Eleven impenetrable particles of unequal masses

Point particles of masses 6, 4, 3, 3, 1, 6, 4, 6, 6, 4 and 6 keep that order in a hard box of length 1. H = −Σ(1/mᵢ)∂ᵢ², and ψ vanishes at every contact, so this is a billiard in an 11-simplex. Bound its ground energy E, in units of π².

Bounds are rounded outwards (lower ones down, upper ones up). Percentages come from the printed bounds.

Equal masses m are free fermions with E = 506/m, and adding mass lowers E, so 253/3 ≤ E ≤ 506.

Let s₀, …, s₁₁ be the gaps. Their product φ is positive, and its local energy Hφ/φ, whose minimum is a lower bound (Barta), is 1/(3s₀s₁) + 1/(2s₁s₂) + 2/(3s₂s₃) + 2/(3s₃s₄) + 2/(s₄s₅) + 1/(3s₅s₆) + 1/(2s₆s₇) + 1/(3s₇s₈) + 1/(3s₈s₉) + 1/(2s₉s₁₀) + 1/(3s₁₀s₁₁). Apply AM–GM with the weights (4, 4, 5, 3, 8, 2, 5, 3, 3, 4, 4)/45. The resulting monomial is least at s = (4, 8, 9, 8, 11, 10, 7, 8, 6, 7, 8, 4)/90, so π²E ≥ 8×45³/(4⁸·6⁶·7¹⁴·8⁴⁰·9¹²·10¹⁰·11¹¹·12²·15⁵·16⁸·18⁶·20⁵·24⁸)^(1/45), or E ≥ 81.41.

Dropping the kinetic energy of every (k + 1)-th particle turns it into a wall that may stand anywhere. A block between walls costs e/length², and by Hölder the blocks together cost at least (Σ∛e)³. Unequal blocks are triangles and tetrahedra, certified by finite elements. Their e and all cube roots are rounded down.

k | frozen particles | blocks' masses and e | cost
1 | 1, 3, 5, 7, 9, 11 | (4) 1/4; (3) 1/3; (6) 1/6; (6) 1/6; (4) 1/4 | (0.629 + 0.693 + 0.550 + 0.550 + 0.629)³ ≥ 28.40
1 | 2, 4, 6, 8, 10 | (6) 1/6; (3) 1/3; (1) 1; (4) 1/4; (6) 1/6; (6) 1/6 | (0.550 + 0.693 + 1 + 0.629 + 0.550 + 0.550)³ ≥ 62.66
2 | 1, 4, 7, 10 | (4, 3) 1.450; (1, 6) 2.475; (6, 6) 5/6; (6) 1/6 | (1.131 + 1.352 + 0.941 + 0.550)³ ≥ 62.76
2 | 2, 5, 8, 11 | (6) 1/6; (3, 3) 5/3; (6, 4) 1.031; (6, 4) 1.031 | (0.550 + 1.185 + 1.010 + 1.010)³ ≥ 52.94
2 | 3, 6, 9 | (6, 4) 1.031; (3, 1) 3.111; (4, 6) 1.031; (4, 6) 1.031 | (1.010 + 1.459 + 1.010 + 1.010)³ ≥ 90.45
3 | 1, 5, 9 | (4, 3, 3) 4.237; (6, 4, 6) 2.662; (4, 6) 1.031 | (1.618 + 1.385 + 1.010)³ ≥ 64.62
3 | 2, 6, 10 | (6) 1/6; (3, 3, 1) 7.330; (4, 6, 6) 2.713; (6) 1/6 | (0.550 + 1.942 + 1.394 + 0.550)³ ≥ 87.29
3 | 3, 7, 11 | (6, 4) 1.031; (3, 1, 6) 5.925; (6, 6, 4) 2.713 | (1.010 + 1.809 + 1.394)³ ≥ 74.77
3 | 4, 8 | (6, 4, 3) 3.419; (1, 6, 4) 5.857; (6, 4, 6) 2.662 | (1.506 + 1.802 + 1.385)³ ≥ 103.3

Each particle moves in k of its k + 1 rows, so E ≥ 28.40 + 62.66 ≥ 91.06, E ≥ (62.76 + 52.94 + 90.45)/2 ≥ 103.0 and E ≥ (64.62 + 87.29 + 74.77 + 103.3)/3 ≥ 109.9. From above, try Πsᵃ, with a power a for each gap.

gap | adjacent Σ1/m | a | Σ(1/m)/(2a − 1) | mean s
s₀ | 1/6 | 1 | 1/6 | 3/44.5 = 0.067
s₁ | 1/6 + 1/4 = 5/12 | 5/4 | 5/18 | 3.5/44.5 = 0.079
s₂ | 1/4 + 1/3 = 7/12 | 3/2 | 7/24 | 4/44.5 = 0.090
s₃ | 1/3 + 1/3 = 2/3 | 3/2 | 1/3 | 4/44.5 = 0.090
s₄ | 1/3 + 1 = 4/3 | 2 | 4/9 | 5/44.5 = 0.112
s₅ | 1 + 1/6 = 7/6 | 7/4 | 7/15 | 4.5/44.5 = 0.101
s₆ | 1/6 + 1/4 = 5/12 | 5/4 | 5/18 | 3.5/44.5 = 0.079
s₇ | 1/4 + 1/6 = 5/12 | 5/4 | 5/18 | 3.5/44.5 = 0.079
s₈ | 1/6 + 1/6 = 1/3 | 5/4 | 2/9 | 3.5/44.5 = 0.079
s₉ | 1/6 + 1/4 = 5/12 | 5/4 | 5/18 | 3.5/44.5 = 0.079
s₁₀ | 1/4 + 1/6 = 5/12 | 5/4 | 5/18 | 3.5/44.5 = 0.079
s₁₁ | 1/6 | 1 | 1/6 | 3/44.5 = 0.067

With Σ(2a + 1) = 44.5 and the fourth column's sum, Dirichlet's integral gives π²E ≤ 43.5×42.5×(1253/360)/4. A polynomial factor improves on it:

degree | terms | E ≤ | excess over 109.9 | time
0 | 1 | 163.0 | 48% | 8 ms
1 | 12 | 160.7 | 46% | 10 ms
2 | 78 | 148.0 | 35% | 20 ms
3 | 364 | 144.2 | 31% | 0.4 s

So 109.9 ≤ E ≤ 144.2, where the lower bound is that of k = 3. The last trial state has the mean gaps (0.060, 0.079, 0.089, 0.093, 0.118, 0.111, 0.080, 0.079, 0.074, 0.079, 0.078, 0.060).